Raising a lower bound one operator at a time: 4 electrons in 5 orbitals of the benzenium ion with its C4–H10 bond stretched to 1.25 Å

The benzenium ion (C₆H₇⁺, SMILES C1=C[CH+]C=CC1, with its heavy atoms numbered from the left), with its C4–H10 bond stretched from 1.08 to 1.25 Å. Bond lengths in Å: C2–C3, C3–C4 1.40; C4–C5 1.37. We keep 4 electrons in 5 localized RHF/6-31G* orbitals, and freeze the other 38. Filled in the mean field: 1 = σ(C4–H10), 2 = π(C3–C4–C5). Empty: 3 = π*(C2–C3–C4), 4 = π*(C4–C5), 5 = σ*(C4–H10).

Let a_p and b_p remove an up and a down electron from orbital p, and E_pq = a_p†a_q + b_p†b_q. Then H = Σ h_pq E_pq + ½ Σ (pq|rs) (E_pq E_rs − δ_qr E_ps) is defined by these rounded integrals, with h_pq = h_qp and (pq|rs) = (qp|rs) = (rs|pq). Any others are set to zero. That can drop small repulsion integrals. With that and the rounding, this H is only a model of the active space. Energies are in millihartree.
h11 = −2159, h22 = −1728, h33 = −1133, h44 = −1332, h55 = −1449, h15 = −167, h23 = −158, h24 = −186, h34 = −61
(11|11) = 646, (11|22) = 363, (11|33) = 286, (11|44) = 337, (11|55) = 612, (22|22) = 414, (22|33) = 334, (22|44) = 409, (22|55) = 358, (33|33) = 495, (33|44) = 271, (33|55) = 283, (44|44) = 495, (44|55) = 333, (55|55) = 630
(12|12) = 17, (13|13) = 8, (14|14) = 15, (15|15) = 161, (23|23) = 61, (24|24) = 106, (25|25) = 11, (34|34) = 21, (35|35) = 6, (45|45) = 12
(11|15) = 16, (11|23) = 62, (11|24) = 86, (11|34) = 60, (22|15) = 82, (22|23) = 45, (22|24) = 29, (22|34) = 35, (33|15) = 57, (33|23) = −65, (33|24) = 58, (33|34) = 9, (44|15) = 76, (44|23) = 64, (44|24) = −48, (44|34) = 20, (55|15) = −10, (55|23) = 61, (55|24) = 85, (55|34) = 59
(12|13) = 11, (12|14) = 15, (12|25) = 12, (12|35) = 9, (12|45) = 12, (13|14) = 10, (13|25) = 8, (13|35) = 6, (13|45) = 8, (14|25) = 11, (14|35) = 8, (14|45) = 12, (15|23) = 24, (15|24) = 33, (15|34) = 23, (23|24) = 6, (23|34) = 22, (24|34) = 35, (25|35) = 8, (25|45) = 11, (35|45) = 8

E₀ is the lowest energy of this finite-basis H for 4 electrons with total spin 0. ⟨H⟩ is linear in the moments γ_pq = ⟨E_pq⟩ and Γ(pq|rs) = ⟨E_pq E_rs⟩ − δ_qr γ_ps, the spin-free one- and two-electron reduced density matrices (RDMs). As H is real, we can take the state to be real, with γ_pq = γ_qp and Γ(pq|rs) = Γ(rs|pq) = Γ(qp|sr). Minimizing ⟨H⟩ over all values of the moments that meet a chosen set of necessary conditions is a semidefinite program, and gives a lower bound (the variational 2-RDM method, or bootstrap).

Our operators are the excitations E_pq, the triplet excitations M_pq = √6 b_p†a_q, the singlet pairs S_pq = b_q a_p + b_p a_q, the triplet pairs T_pq = √6 a_q a_p, the hole pairs S† and T†, and c_p = √2 a_p and c†. The square roots only clear fractions. Averaging a state over all directions of its spin leaves γ and Γ unchanged, so we always do so, for trial states too. Then γ and Γ determine the averages of our operators' products. Normal ordering gives
⟨E_pq†E_rs⟩ = δ_pr γ_qs + Γ(qp|rs)
⟨M_pq†M_rs⟩ = 3δ_pr γ_qs − Γ(qp|rs) − 2Γ(qs|rp)
⟨S_pq†S_rs⟩ = Γ(pr|qs) + Γ(ps|qr)
⟨T_pq†T_rs⟩ = Γ(pr|qs) − Γ(ps|qr)
For holes, add 2δ_pq w_rs + 2δ_rs w_pq − δ_ps w_rq − δ_rq w_ps to each Γ(pq|rs), where w = δ − γ.

The N-representability conditions that we impose are:
- Sum rules, two for the number of electrons and one for the total spin: Σ γ_pp = 4, Σ_r Γ(pq|rr) = 3γ_pq and Σ_r Γ(pr|rq) = 0.
- Box bounds: 0 ≤ γ_pp ≤ 2, 0 ≤ Γ(pp|qq) ≤ 4, and any other γ is within ±1 and Γ within ±2.
- ⟨A†A⟩ ≥ 0 for each single operator A above.
- The square O†O has ⟨O†O⟩ ≥ 0 for every real combination O of the operators in a chosen basis, so that their moment matrix ⟨A†B⟩ is positive semidefinite. It has a block for each type of operator, and the constant 1 counts as type E. Complete blocks give the P (S, T), Q (S†, T†) and G (E, M) conditions.

This H is small enough to diagonalize, so we do that first. To make a trial state, we take the main kets of the exact lowest state, and optimize and round their amplitudes. This trial state, which we don't normalize, gives an upper bound. In its kets, pq creates the singlet pair a_p†b_q† + a_q†b_p†, and pp creates a_p†b_p†.
ψ = 200|11 22⟩ − 27|11 44⟩ − 22|22 55⟩ − 11|11 33⟩ − 4|11 24⟩ + 3|12 45⟩ + 3|44 55⟩ + 2|11 34⟩ + 2|12 35⟩ − 2|15 24⟩ − |15 23⟩
Its energy is U ≈ −5335.178, and its correlation energy, counted from its first ket, is 39. The orbitals hold 1.97, 1.95, 0.01, 0.04 and 0.03 electrons. By the gap we mean U minus the lower bound, and by a gain or loss a rise or fall of the lower bound. We also solve with complete blocks beforehand, and use that bound and E₀ to judge our progress and decide when to stop.

We start with the operators that act only within orbitals {1, 2, 4, 5} or {3}:
Complete blocks: c, c†
Block E: all but E13, E23, E31, E32, E34, E35, E43 and E53
Block M: all but M13, M23, M31, M32, M34, M35, M43 and M53
Block S: all but S13, S23, S34 and S35
Block S†: all but S13†, S23†, S34† and S35†
Block T: all but T13, T23, T34 and T35
Block T†: all but T13†, T23†, T34† and T35†
The bound is then −7496.

At each step we look for single operators or small groups that would rule out the current minimizer, and shortlist them, mainly by cheap estimates that use ψ. We try each candidate by solving again, and keep the one that raises the bound most per operator. Those that we show or work through are picked afterwards: the winner, and a sample that favours large gains and violations. Choices are made before rounding, and ties or very near ties are broken arbitrarily. Gains, losses and computed bounds follow from the rounded gaps, so a very small gain or loss shows as zero. Moments, matrix entries, weights and other diagnostics are each rounded from unrounded values, so they can disagree in the last digits, or show as zero when small. Numbers are computed in floating point unless they are called proved. Proved bounds are rounded outwards, and the windows between them come from the printed numbers, as do percentages. By the minimizer we mean the optimal moments, taken near their analytic centre if they aren't unique.

The dual solution is a certificate: it writes ⟨H⟩ as the bound plus nonnegative terms, such as weighted squares. A term's slack is its value in ψ, so the slacks add up to the gap and show where the bound, or ψ, falls short. In a tight certificate, an operator's square can therefore have a large weight only if the operator nearly annihilates ψ. A certificate's split into squares isn't unique, so squares that we quote in different places can come from different splits.

Step 1. The gap is 2161. We try 32 candidates.
Terms with most slack, taking at most one from each block: 268(2 − Γ(23|33)) has 536; 70(2 + Γ(24|34)) has 140.
The off-diagonal moments that lower the minimizer's energy most, relative to ψ, are Γ(23|33) = 2 (0.00 in ψ; coefficient −130 in ⟨H⟩, counting every term with this moment), Γ(23|44) = −2 (0.00 in ψ; coefficient 128 in ⟨H⟩) and Γ(11|23) = −2 (0.00 in ψ; coefficient 124 in ⟨H⟩).
As a check, we then solve for each operator not yet in block E, with these gains: E13 → 244; E23 → 871; E31 → 206; E32 → 664; E34 → 822; E35 → 203; E43 → 837; E53 → 207.
And for each not yet in block M: M13 → 530; M23 → 854; M31 → 398; M32 → 636; M34 → 589; M35 → 480; M43 → 621; M53 → 489.
And for each not yet in block S: S13 → 272; S23 → 921; S34 → 577; S35 → 233.
And for each not yet in block S†: S13† → 270; S23† → 675; S34† → 385; S35† → 145.
And for each not yet in block T: T13 → 0; T23 → 0; T34 → 0; T35 → 3.
And for each not yet in block T†: T13† → 3; T23† → 0; T34† → 0; T35† → 0.
The best of these is also the best of our candidates. We keep S23, which takes a singlet pair from π(C3–C4–C5) and π*(C2–C3–C4). Since S23 takes an electron from the nearly empty π*(C2–C3–C4), it nearly annihilates ψ, and its square averages to only 0.0008 there. The new certificate has S23 in the square of S23 − 0.58 S33 + 0.15 S44 − 0.12 S22 + …, with weight 119, and its cross terms with S23 supply all of the coefficient 70 of Γ(24|34) in ⟨H⟩.

Step 2. The gap is 1240. We try 28 candidates, and show 12.
Slack in each block or other part of the certificate, leaving out any that rounds to zero: box bounds 1222, E 1, M 1, S 7, c 9.
Terms with most slack: 59(2 + Γ(11|34)) has 118; 57(2 + Γ(34|55)) has 115.
(a) The minimizer has Γ(13|41) = −2 (0.00 in ψ; coefficient 20 in ⟨H⟩), Γ(11|34) = −2 (−0.01 in ψ; coefficient 120 in ⟨H⟩), γ11 = 1.97, γ44 = 0.04, Γ(11|11) = 1.97, Γ(33|44) = 0 and Γ(34|43) = 0. For O = M11 − M34,
⟨O†O⟩ = [3γ11 − 3Γ(11|11)] + [3γ44 − 2Γ(33|44) − Γ(34|43)] + 2[Γ(11|34) + 2Γ(13|41)] = 0.00 + 0.12 − 12.00 = −11.88, against 0.1 in ψ.
Adding M34 would constrain Γ(11|34), Γ(34|55), Γ(24|43), Γ(15|43) and 8 more, whose box-bound terms have slack 118 + 115 + 96 + 92 + 363 = 784. It gains 526.
(b) The minimizer has Γ(14|35) = −2 (0.00 in ψ; coefficient 16 in ⟨H⟩), Γ(15|34) = −2 (0.00 in ψ; coefficient 46 in ⟨H⟩), Γ(11|33) = 0.07, Γ(13|31) = −0.04, Γ(44|55) = 0.01 and Γ(45|54) = 0.00. For O = S13 + S45,
⟨O†O⟩ = [Γ(11|33) + Γ(13|31)] + [Γ(44|55) + Γ(45|54)] + 2[Γ(14|35) + Γ(15|34)] = 0.03 + 0.01 − 8.00 = −7.96, against 0.01 in ψ.
Adding S13 would constrain Γ(11|34), Γ(15|32), Γ(15|34), Γ(12|35) and 2 more, whose box-bound terms have slack 118 + 96 + 92 + 36 + 66 = 408. It gains 253.
(c) The minimizer has Γ(13|14) = −2 (0.00 in ψ; coefficient 20 in ⟨H⟩) and Γ(15|23) = −2 (−0.04 in ψ; coefficient 48 in ⟨H⟩). For A = M14, B = M25 and C = M31,
⟨A†A⟩ = 3γ44 − 2Γ(11|44) − Γ(14|41) = 0.01
⟨A†B⟩ = −2Γ(12|54) − Γ(14|52) = 0.00, ⟨B†B⟩ = 3γ55 − 2Γ(22|55) − Γ(25|52) = 0.02
⟨A†C⟩ = −3Γ(13|14) = 6, ⟨B†C⟩ = −Γ(13|25) − 2Γ(15|23) = 6, ⟨C†C⟩ = 3γ11 − 2Γ(11|33) − Γ(13|31) = 5.81
So O = A + B − C has ⟨O†O⟩ = −18, against 5.7 in ψ.
Adding M31 would constrain Γ(11|34), Γ(15|23), Γ(15|43), Γ(13|14) and 6 more, whose box-bound terms have slack 118 + 94 + 92 + 40 + 166 = 510. It gains 312.
Gains from other candidates: E23 → 232; E34 → 685; E35 → 193; E43 → 700; M13 → 485; M43 → 516; M53 → 481; S13† → 249; S35† → 195.
We keep E43, which moves an electron from π*(C2–C3–C4) to π*(C4–C5). Since E43 takes an electron from the nearly empty π*(C2–C3–C4), it nearly annihilates ψ, and its square averages to only 0.0069 there. The new certificate has E43 in the square of E43 + 0.64 E24 + 0.41 E55 − 1.26 + …, with weight 140, and its cross terms with E43 supply all of the coefficient 118 of Γ(34|55) in ⟨H⟩.

Step 3. The gap is 540. We try 31 candidates, and show 9.
Terms with most slack: 48(2 + Γ(15|32)) has 96; 48(2 + Γ(15|23)) has 94.
(a) The minimizer has Γ(15|32) = −2 (0.01 in ψ; coefficient 48 in ⟨H⟩) and Γ(12|35) = −2 (−0.01 in ψ; coefficient 18 in ⟨H⟩). For A = S13† and B = S25†,
⟨A†A⟩ = 2 − γ11 − γ33 + Γ(11|33) + Γ(13|31) = 0.02
⟨A†B⟩ = Γ(12|35) + Γ(15|32) = −4, ⟨B†B⟩ = 2 − γ22 − γ55 + Γ(22|55) + Γ(25|52) = 0.12
So O = A + B has ⟨O†O⟩ = −7.9, against 0.06 in ψ.
Adding S13† would constrain Γ(15|32), Γ(12|35), Γ(14|35) and Γ(13|41), whose box-bound terms have slack 96 + 36 + 32 + 8 = 172. It gains 112.
(b) The minimizer has Γ(25|53) = 2 (0.00 in ψ; coefficient 16 in ⟨H⟩), Γ(23|55) = 2 (0.00 in ψ; coefficient 122 in ⟨H⟩), γ33 = 0.07, γ55 = 0.03, Γ(22|33) = 0.04, Γ(23|32) = 0.03 and Γ(55|55) = 0.03. For O = M23 + M55,
⟨O†O⟩ = [3γ33 − 2Γ(22|33) − Γ(23|32)] + [3γ55 − 3Γ(55|55)] − 2[Γ(23|55) + 2Γ(25|53)] = 0.10 + 0.00 − 12.00 = −11.90, against less than 0.1 in ψ.
Adding M23 would constrain Γ(15|32), Γ(15|23), Γ(12|35), Γ(13|25) and 4 more, whose box-bound terms have slack 96 + 94 + 36 + 32 + 48 = 306. It gains 141.
(c) The minimizer has Γ(15|32) = −2 (0.01 in ψ; coefficient 48 in ⟨H⟩), Γ(12|35) = −2 (−0.01 in ψ; coefficient 18 in ⟨H⟩), γ22 = 1.87, Γ(11|22) = 3.71, Γ(12|21) = −1.85, Γ(33|55) = 0.01 and Γ(35|53) = −0.01. For O = M12 − M53,
⟨O†O⟩ = [3γ22 − 2Γ(11|22) − Γ(12|21)] + [3γ33 − 2Γ(33|55) − Γ(35|53)] + 2[Γ(12|35) + 2Γ(15|32)] = 0.04 + 0.20 − 12.00 = −11.76, against 0.1 in ψ.
Adding M53 would constrain Γ(15|32), Γ(12|35), Γ(13|54), Γ(14|35) and 5 more, whose box-bound terms have slack 96 + 36 + 32 + 32 + 84 = 280. It gains 241.
Gains from other candidates: E13 → 158; E35 → 150; M13 → 235; M35 → 236; S13 → 115; S34† → 148.
We keep M53, which moves an electron from π*(C2–C3–C4) to σ*(C4–H10) and flips its spin.

Step 4. The gap is 299.2. We try 29 candidates.
Terms with most slack: 48(2 + Γ(15|23)) has 94; 20(2 + Γ(13|14)) has 40; 16(2 + Γ(13|45)) has 32.
Off the diagonal, the energy is lowered most by Γ(23|44) = −1.65 (0.00 in ψ; coefficient 128 in ⟨H⟩), Γ(23|55) = −0.83 (0.00 in ψ; coefficient 122 in ⟨H⟩), Γ(15|23) = −2 (−0.04 in ψ; coefficient 48 in ⟨H⟩) and Γ(15|32) = −1.01 (0.01 in ψ; coefficient 48 in ⟨H⟩).
As a check, we then solve for each operator not yet in block E, with these gains: E13 → 121.7; E23 → 132.0; E31 → 110.2; E32 → 133.3; E34 → 8.1; E35 → 39.5; E53 → 40.7.
And for each not yet in block M: M13 → 204.1; M23 → 95.0; M31 → 192.9; M32 → 87.6; M34 → 55.5; M35 → 7.7; M43 → 48.4.
And for each not yet in block S: S13 → 18.5; S34 → 96.6; S35 → 108.2.
And for each not yet in block S†: S13† → 16.6; S23† → 3.6; S34† → 86.7; S35† → 100.1.
And for each not yet in block T: T13 → 23.6; T23 → 15.5; T34 → 17.6; T35 → 37.0.
And for each not yet in block T†: T13† → 28.1; T23† → 0.4; T34† → 12.0; T35† → 21.9.
The best of these is also the best of our candidates. We keep M13, which moves an electron from π*(C2–C3–C4) to σ(C4–H10) and flips its spin.

In tables, O combines the new operators, and perhaps some already in the basis, so that its square has a negative average at the minimizer.

Step 5. The gap is 95.1. We try 27 candidates, and show 8.
Terms with most slack: 12(2 + Γ(23|24)) has 24; 8.0(2 − Γ(13|25)) has 16; 6.0(2 − Γ(12|35)) has 12.
The minimizer has Γ(23|24) = −2 (0.02 in ψ; coefficient 12 in ⟨H⟩), γ22 = 1.88, γ44 = 0.06, Γ(22|33) = 0.06, Γ(22|44) = 0.00, Γ(23|32) = 0.01 and Γ(24|42) = 0.00. For O = M24 − 0.6 M32,
⟨O†O⟩ = [3γ44 − 2Γ(22|44) − Γ(24|42)] + 0.36[3γ22 − 2Γ(22|33) − Γ(23|32)] + 3.6Γ(23|24) = 0.18 + 1.98 − 7.20 = −5.04, against 2.3 in ψ.
Adding M32 would constrain Γ(23|24), Γ(13|25), Γ(12|35) and Γ(25|53), whose box-bound terms have slack 24 + 16 + 12 + 10 = 62. It gains 45.2.
Other candidates:
add | O | ⟨O†O⟩ | in ψ | gain
E23 | E23 + 0.6 E42 | −1.6 | 0.73 | 63.5
E31 | E25 − 0.6 E31 | −1.7 | 0.72 | 24.9
E34 | E24 + E34 | −0.25 | 0.077 | 2.7
E53 | E12 − E53 | −3.9 | 0.05 | 26.8
M23 | M23 − 0.6 M42 | −5.1 | 2.2 | 58.4
S34† | S22† + 0.8 S34† | −5.1 | 1.4 | 24.2
T35 | T25 + T35 | −5.8 | 0.08 | 27.9
We keep E23, which moves an electron from π*(C2–C3–C4) to π(C3–C4–C5). The new certificate has E23 in the square of E23 + 0.53 E43 + 0.34 E55 − 1.26 + …, with weight 47, and its cross terms with E23 supply 32 of the coefficient 122 of Γ(23|55) in ⟨H⟩.

Step 6. The gap is 31.6. We try 25 candidates.
Terms with most slack: the square of E43 + 0.64 E23 + 0.6 E24 − 0.93 + … with weight 69 has 8; the square of M13 + 0.32 M53 − 0.18 M54 − 0.17 M12 + … with weight 59 has 6.
Off the diagonal, the energy is lowered most by Γ(24|43) = −0.31 (0.00 in ψ; coefficient 70 in ⟨H⟩), Γ(11|34) = −0.13 (−0.01 in ψ; coefficient 120 in ⟨H⟩) and Γ(15|23) = −0.35 (−0.04 in ψ; coefficient 48 in ⟨H⟩).
As a check, we then solve for each operator not yet in block E, with these gains: E13 → 3.8; E31 → 2.9; E32 → 4.6; E34 → 9.2; E35 → 10.8; E53 → 11.1.
And for each not yet in block M: M23 → 11.2; M31 → 1.2; M32 → 3.3; M34 → 15.9; M35 → 10.3; M43 → 11.9.
And for each not yet in block S: S13 → 4.8; S34 → 11.0; S35 → 13.5.
And for each not yet in block S†: S13† → 2.1; S23† → 0.1; S34† → 3.6; S35† → 0.7.
And for each not yet in block T: T13 → 3.8; T23 → 10.9; T34 → 6.5; T35 → 3.7.
And for each not yet in block T†: T13† → 0.2; T23† → 0.0; T34† → 1.4; T35† → 0.0.
The best of these is also the best of our candidates. We keep M34, which moves an electron from π*(C4–C5) to π*(C2–C3–C4) and flips its spin.

If a square averages to −v at the minimizer, forcing it up to zero should raise the bound by about kv²/2, where k is its stiffness. A new operator often gains more than that, since it allows other squares too. One extra solve gives the stiffness of every square: 1/k = gᵀ(∇²Φ)⁻¹g, where g is the gradient of that average with respect to the independent moments, and Φ = −μ Σ log det is the interior-point solver's barrier, summed over the blocks and scalar inequalities, at the central path's point with μ = gap/200. These estimates can be a poor guide, so we leave them out at steps where box bounds account for much of the gap, and out of a step's table, or its set of worked examples, if that has an estimate far above the gap.

Step 7. The gap is 15.71. We try 24 candidates, and show 10.
(a) The minimizer has Γ(13|54) = −0.25 (0.00 in ψ; coefficient 16 in ⟨H⟩), Γ(11|55) = 0.00, Γ(14|53) = 0.13, Γ(15|51) = 0.00, Γ(33|44) = 0.01 and Γ(34|43) = 0.00. For O = S15 + S34,
⟨O†O⟩ = [Γ(11|55) + Γ(15|51)] + [Γ(33|44) + Γ(34|43)] + 2[Γ(13|54) + Γ(14|53)] = 0.00 + 0.01 − 0.24 = −0.23, against 0.004 in ψ.
Adding S34 would give the enlarged matrix the lowest eigenvalue −0.15, whose eigenvector's square has stiffness 240, which suggests a gain of 2.7. It gains 4.09.
(b) For O = T15 + T34,
⟨O†O⟩ = [Γ(11|55) − Γ(15|51)] + [Γ(33|44) − Γ(34|43)] + 2[Γ(13|54) − Γ(14|53)] = 0.00 + 0.01 − 0.76 = −0.75, against 0.002 in ψ.
Adding T34 would give eigenvalue −0.39 and stiffness 24, so we expect 1.8. It gains 2.68.
(c) The minimizer has Γ(12|35) = −0.06 (−0.01 in ψ; coefficient 18 in ⟨H⟩) and γ33 = 0.031 (0.007 in ψ). For A = S13†, B = S25† and C = S14†,
⟨A†A⟩ = 2 − γ11 − γ33 + Γ(11|33) + Γ(13|31) = 0.011
⟨A†B⟩ = Γ(12|35) + Γ(15|32) = −0.034, ⟨B†B⟩ = 2 − γ22 − γ55 + Γ(22|55) + Γ(25|52) = 0.05
⟨A†C⟩ = −γ34 + Γ(11|34) + Γ(13|41) = −0.021, ⟨B†C⟩ = Γ(12|45) + Γ(15|42) = −0.009, ⟨C†C⟩ = 2 − γ11 − γ44 + Γ(11|44) + Γ(14|41) = 0.04
So O = A + 0.6B + 0.5C has ⟨O†O⟩ = −0.028, against 0.043 in ψ.
Adding S13† would give eigenvalue −0.018 and stiffness 1700, so we expect 0.28. It gains 0.61.
Gains from other candidates: E32 → 2.96; E35 → 3.74; M32 → 1.47; M35 → 2.00; S13 → 1.67; S23† → 0.61; S34† → 1.10.
We keep S34, which takes a singlet pair from π*(C2–C3–C4) and π*(C4–C5). To see why S34 and S22 go together, note that S34|11 34⟩ = S22|11 22⟩. These kets have amplitudes 2 and 200 in ψ, so they cancel in S34 − 0.01 S22. Its square averages to 0.0000047 in ψ, against 0.00039 for S34 alone. The new certificate has S34 in the square of S34 + 0.46 S24 + 0.38 S23 − 0.017 S22 + …, with weight 60, and its cross terms with S34 supply 55 of the coefficient 70 of Γ(24|43) in ⟨H⟩.

Step 8. The gap is 11.62. We try 22 candidates, and show 10.
Slack by part: single operators 0.3, E 3.0, M 6.0, S 1.6, S† 0.6, T 0.1.
(a) The minimizer has Γ(12|35) = −0.060 (−0.01 in ψ; coefficient 18 in ⟨H⟩), Γ(11|33) = 0.001, Γ(13|31) = 0.001, Γ(15|32) = 0.026, Γ(22|55) = 0.018 and Γ(25|52) = −0.010. For O = S13 + 0.9 S25,
⟨O†O⟩ = [Γ(11|33) + Γ(13|31)] + 0.81[Γ(22|55) + Γ(25|52)] + 1.8[Γ(12|35) + Γ(15|32)] = 0.002 + 0.006 − 0.061 = −0.053, against 0.022 in ψ.
Adding S13 would give eigenvalue −0.035 and stiffness 1500, so we expect 0.92. It gains 1.59.
(b) The minimizer has γ22 = 1.94, γ33 = 0.02, Γ(12|21) = −1.92 and Γ(35|53) = −0.02. For O = E53 + 0.9 E12,
⟨O†O⟩ = [γ33 + Γ(35|53)] + 0.81[γ22 + Γ(12|21)] + 1.8Γ(12|35) = 0.000 + 0.016 − 0.108 = −0.092, against 0.017 in ψ.
Adding E53 would give eigenvalue −0.058 and stiffness 1100, so we expect 1.9. It gains 2.09.
(c) The minimizer has Γ(13|25) = −0.19 (−0.01 in ψ; coefficient 16 in ⟨H⟩), Γ(15|23) = −0.21 (−0.04 in ψ; coefficient 48 in ⟨H⟩), Γ(11|22) = 3.86, Γ(33|55) = 0.041 and Γ(35|53) = −0.019. For O = S35 + 0.2 S12,
⟨O†O⟩ = [Γ(33|55) + Γ(35|53)] + 0.04[Γ(11|22) + Γ(12|21)] + 0.4[Γ(13|25) + Γ(15|23)] = 0.022 + 0.078 − 0.160 = −0.060, against 0.059 in ψ.
Adding S35 would give eigenvalue −0.064 and stiffness 520, so we expect 1.1. It gains 2.59.
Gains from other candidates: E31 → 0.02; E32 → 2.21; M32 → 1.60; M43 → 1.14; S34† → 0.15; S35† → 1.17; T13 → 2.02.
We keep S35, which takes a singlet pair from π*(C2–C3–C4) and σ*(C4–H10). The new certificate has S35 in the square of S35 + 0.63 S45 + 0.27 S14 + 0.1 S12 + …, with weight 68, and its cross terms with S35 supply 14 of the coefficient 16 of Γ(13|25) in ⟨H⟩.

Step 9. The gap is 9.03. We try 19 candidates, and show 9.
(a) The minimizer has Γ(12|35) = −0.07 (−0.01 in ψ; coefficient 18 in ⟨H⟩). For A = M15, B = M23 and C = M51,
⟨A†A⟩ = 3γ55 − 2Γ(11|55) − Γ(15|51) = 0.08
⟨A†B⟩ = −2Γ(12|35) − Γ(15|32) = 0.111, ⟨B†B⟩ = 3γ33 − 2Γ(22|33) − Γ(23|32) = 0.06
⟨A†C⟩ = −3Γ(15|15) = 0.70, ⟨B†C⟩ = −2Γ(13|25) − Γ(15|23) = 0.07, ⟨C†C⟩ = 3γ11 − 2Γ(11|55) − Γ(15|51) = 5.90
So O = A − 0.8B − 0.1C has ⟨O†O⟩ = −0.13, against 0.010 in ψ.
Adding M23 would give eigenvalue −0.077 and stiffness 180, so we expect 0.53. It gains 1.35.
(b) The minimizer has Γ(15|23) = −0.21 (−0.04 in ψ; coefficient 48 in ⟨H⟩). For A = E15, B = E23, C = E32 and D = E51,
⟨A†A⟩ = γ55 + Γ(15|51) = 0.029
⟨A†B⟩ = Γ(15|32) = 0.024, ⟨B†B⟩ = γ33 + Γ(23|32) = 0.022
⟨A†C⟩ = Γ(15|23) = −0.21, ⟨B†C⟩ = Γ(23|23) = −0.20, ⟨C†C⟩ = γ22 + Γ(23|32) = 1.94
⟨A†D⟩ = Γ(15|15) = −0.23, ⟨B†D⟩ = Γ(15|23) = −0.21, ⟨C†D⟩ = Γ(15|32) = 0.02, ⟨D†D⟩ = γ11 + Γ(15|51) = 1.97
So O = A + B + 0.2C + 0.2D has ⟨O†O⟩ = −0.083, against 0.043 in ψ.
Adding E32 would give eigenvalue −0.039 and stiffness 4700, so we expect 3.6. It gains 3.77.
Gains from other candidates: E53 → 2.03; M31 → 0.03; M43 → 0.76; S13 → 1.32; T13 → 1.66; T23 → 0.93; T34 → 0.06.
We keep E32, which moves an electron from π(C3–C4–C5) to π*(C2–C3–C4). Note that E23|11 33⟩ = E32|11 22⟩. These kets have amplitudes −11 and 200 in ψ, so they cancel in E23 + 0.055 E32. Its square averages to 0.0010 in ψ, against 0.0068 for E23 alone. The new certificate has E32 in the square of E15 + 0.74 E23 + 0.09 E32 + 0.22 + …, with weight 121, and its cross terms with E32 supply 21 of the coefficient 48 of Γ(15|23) in ⟨H⟩.

Step 10. The gap is 5.26. We try 18 candidates, and show 9.
Slack by part: single operators 0.2, E 1.2, M 2.2, S 1.3, S† 0.2, T 0.2.
Off the diagonal, the energy is lowered most by Γ(24|24) = −0.288 (−0.264 in ψ; coefficient 106 in ⟨H⟩), Γ(23|23) = −0.15 (−0.11 in ψ; coefficient 61 in ⟨H⟩) and Γ(15|15) = −0.230 (−0.216 in ψ; coefficient 161 in ⟨H⟩).
add | lowest eigenvector of the enlarged matrix | eigenvalue −v | eigenvector's square in ψ | k | kv²/2 | gain
E13 | 0.7 E13 + 0.7 E14 + 0.3 E45 + 0.2 E21 + … | −0.022 | 0.0043 | 2200 | 0.53 | 0.56
E53 | 0.7 E53 + 0.6 E12 + 0.2 E54 + 0.1 E14 + … | −0.034 | 0.0047 | 1200 | 0.69 | 0.82
M23 | 0.7 M15 − 0.6 M23 + 0.2 M11 − 0.2 M24 + … | −0.047 | 0.0048 | 220 | 0.24 | 0.53
M32 | 0.8 M15 − 0.3 M24 − 0.3 M33 − 0.025 M32 + … | −0.0035 | 0.0041 | 11000 | 0.07 | 0.11
M43 | 0.6 M43 − 0.6 M11 + 0.4 M34 + 0.2 M44 + … | −0.056 | 0.0060 | 550 | 0.86 | 0.74
S13 | 0.7 S13 + 0.5 S25 + 0.4 S14 + 0.1 S45 + … | −0.029 | 0.011 | 1800 | 0.76 | 1.03
S34† | 0.9 S11† − 0.4 S22† + 0.1 S24† + 0.05 S34† + … | −0.0044 | 0.0039 | 9900 | 0.10 | 0.15
T13 | 0.8 T13 + 0.6 T25 + 0.2 T45 + 0.2 T14 + … | −0.030 | 0.019 | 1200 | 0.54 | 0.59
T34 | 0.7 T15 + 0.6 T34 + 0.1 T24 | −0.019 | 0.0011 | 140 | 0.03 | 0.05
We keep S13, which takes a singlet pair from σ(C4–H10) and π*(C2–C3–C4).

Step 11. The gap is 4.23. We try 16 candidates.
Terms with most slack: the square of S35 + 0.78 S13 + 0.42 S14 + 0.37 S45 + … with weight 67 has 0.7; the square of E12 + 0.67 E54 − 0.56 E45 − 0.48 E21 + … with weight 20 has 0.6.
As a check, we then solve for each operator not yet in block E, with these gains: E13 → 0.23; E31 → 0.04; E34 → 0.23; E35 → 0.04; E53 → 0.14.
And for each not yet in block M: M23 → 0.03; M31 → 0.04; M32 → 0.24; M35 → 0.05; M43 → 0.25.
And for each not yet in block S†: S13† → 0.00; S23† → 0.11; S34† → 0.08; S35† → 0.00.
And for each not yet in block T: T13 → 0.03; T23 → 0.04; T34 → 0.05; T35 → 0.00.
The best of these is also the best of our candidates. We keep M43, which moves an electron from π*(C2–C3–C4) to π*(C4–C5) and flips its spin.

Step 12. The gap is 3.98. We try 15 candidates, and show 11.
(a) The minimizer has Γ(15|15) = −0.228 (−0.216 in ψ; coefficient 161 in ⟨H⟩) and Γ(13|25) = −0.05 (−0.01 in ψ; coefficient 16 in ⟨H⟩). For A = M15, B = M51, C = M24 and D = M32,
⟨A†A⟩ = 3γ55 − 2Γ(11|55) − Γ(15|51) = 0.0825
⟨A†B⟩ = −3Γ(15|15) = 0.685, ⟨B†B⟩ = 3γ11 − 2Γ(11|55) − Γ(15|51) = 5.91
⟨A†C⟩ = −2Γ(12|45) − Γ(15|42) = 0.032, ⟨B†C⟩ = −2Γ(14|25) − Γ(15|24) = 0.12, ⟨C†C⟩ = 3γ44 − 2Γ(22|44) − Γ(24|42) = 0.12
⟨A†D⟩ = −2Γ(13|25) − Γ(15|23) = 0.164, ⟨B†D⟩ = −2Γ(12|35) − Γ(15|32) = 0.02, ⟨C†D⟩ = −3Γ(23|24) = −0.05, ⟨D†D⟩ = 3γ22 − 2Γ(22|33) − Γ(23|32) = 5.84
So O = A − 0.11B − 0.1C − 0.03D has ⟨O†O⟩ = −0.0040, against 0.0026 in ψ.
Adding M32 would give eigenvalue −0.0049 and stiffness 14000, so we expect 0.17. It gains 0.22.
(b) The minimizer has Γ(12|35) = −0.014 (−0.007 in ψ; coefficient 18 in ⟨H⟩) and Γ(35|53) = −0.007 (0.001 in ψ; coefficient 6 in ⟨H⟩). For A = E53, B = E12 and C = E54,
⟨A†A⟩ = γ33 + Γ(35|53) = 0.004
⟨A†B⟩ = Γ(12|35) = −0.014, ⟨B†B⟩ = γ22 + Γ(12|21) = 0.019
⟨A†C⟩ = γ34 + Γ(35|54) = −0.005, ⟨B†C⟩ = Γ(12|45) = −0.024, ⟨C†C⟩ = γ44 + Γ(45|54) = 0.04
So O = A + 0.9B + 0.5C has ⟨O†O⟩ = −0.022, against 0.0082 in ψ.
Adding E53 would give eigenvalue −0.012 and stiffness 5500, so we expect 0.40. It gains 0.43.
Gains from other candidates: E13 → 0.12; E31 → 0.01; E35 → 0.11; M23 → 0.04; M23 and M32 → 0.31; S23† → 0.07; S34† → 0.08; T13 → 0.19; T34 → 0.08.
We keep E53, which moves an electron from π*(C2–C3–C4) to σ*(C4–H10).

Steps 13 to 15, showing only what we keep:
step | gap | add | O | ⟨O†O⟩ | in ψ | gain
13 | 3.55 | M23 | M15 + 0.6 M23 − 0.13 M51 | −0.018 | 0.013 | 0.54
14 | 3.01 | E34 | E15 + 0.6 E34 − 0.6 E43 + 0.1 E51 | −0.016 | 0.010 | 0.31
15 | 2.701 | M32 | M15 + M23 − 0.13 M51 − 0.1 M32 | −0.024 | 0.0093 | 0.269

With 15 operators added, the bound is −5337.610 and the gap is 2.432. We stop here, because little is left to gain in this way.

To judge what completing one block would gain, we can add up kv²/2 over the negative eigenvectors that it would have at the last minimizer:
block | lowest eigenvalue | Σ kv²/2 | gain
E | −0.0075 | 0.060 | 0.177
M | −0.00036 | 0.002 | 0.003
S† | −0.0059 | 0.079 | 0.139
T | −0.017 | 0.079 | 0.133
T† | −0.00080 | 0.002 | 0.002
Completing every block, which gives all of P, Q and G, would leave a gap of 2.047. Adding the T1 and T2 conditions as well, ⟨O†O + OO†⟩ ≥ 0 for every cubic O, would leave 0.645.

To see which of the first 14 choices still matter, we take each out of the final basis in turn:
operators | gain when added | loss if removed now
S23 | 921 | 0.252
E43 | 700 | 0.054
M53 | 241 | 0.004
M13 | 204.1 | 0.414
E23 | 63.5 | 1.75
M34 | 15.9 | 0.436
S34 | 4.09 | 1.83
S35 | 2.59 | 0.048
E32 | 3.77 | 2.99
S13 | 1.03 | 0.001
M43 | 0.25 | 0.89
E53 | 0.43 | 0.98
M23 | 0.54 | 0.546
E34 | 0.31 | 0.386

The sum-of-squares certificate for the conditions that we chose, rounded to rational numbers and verified in exact arithmetic, proves E₀ ≥ −5337.610. These are some of its main squares:
weight | operator | slack
334 | E15 − 0.31 E11 − 0.31 E55 + 0.49 + … | 0.29
109 | S33 − 0.4 S23 + 0.35 S44 + 0.11 S22 + … | 0.11
95 | E24 + 0.62 E55 + 0.61 E11 − 1.12 + … | 0.04
77 | S44 + 0.57 S23 − 0.49 S24 + 0.13 S22 + … | 0.08
74 | M15 − 0.26 M11 + 0.22 M23 − 0.19 M55 + … | 0.07
41 | E55 + E11 + 0.16 E23 − 1.85 + … | 0.003
The sum E11 + E55 counts the electrons in σ(C4–H10) and σ*(C4–H10) together, and that number fluctuates much less than its parts: its variance is 0 in ψ, against 0.049 for E11 alone.

With the trial state, we have proved −5337.610 ≤ E₀ ≤ −5335.177, a window of 2.433, or 6.2% of ψ's correlation energy. Our earlier diagonalization gave E₀ ≈ −5335.808, so the lower bound is off by 1.802 and the upper by 0.631.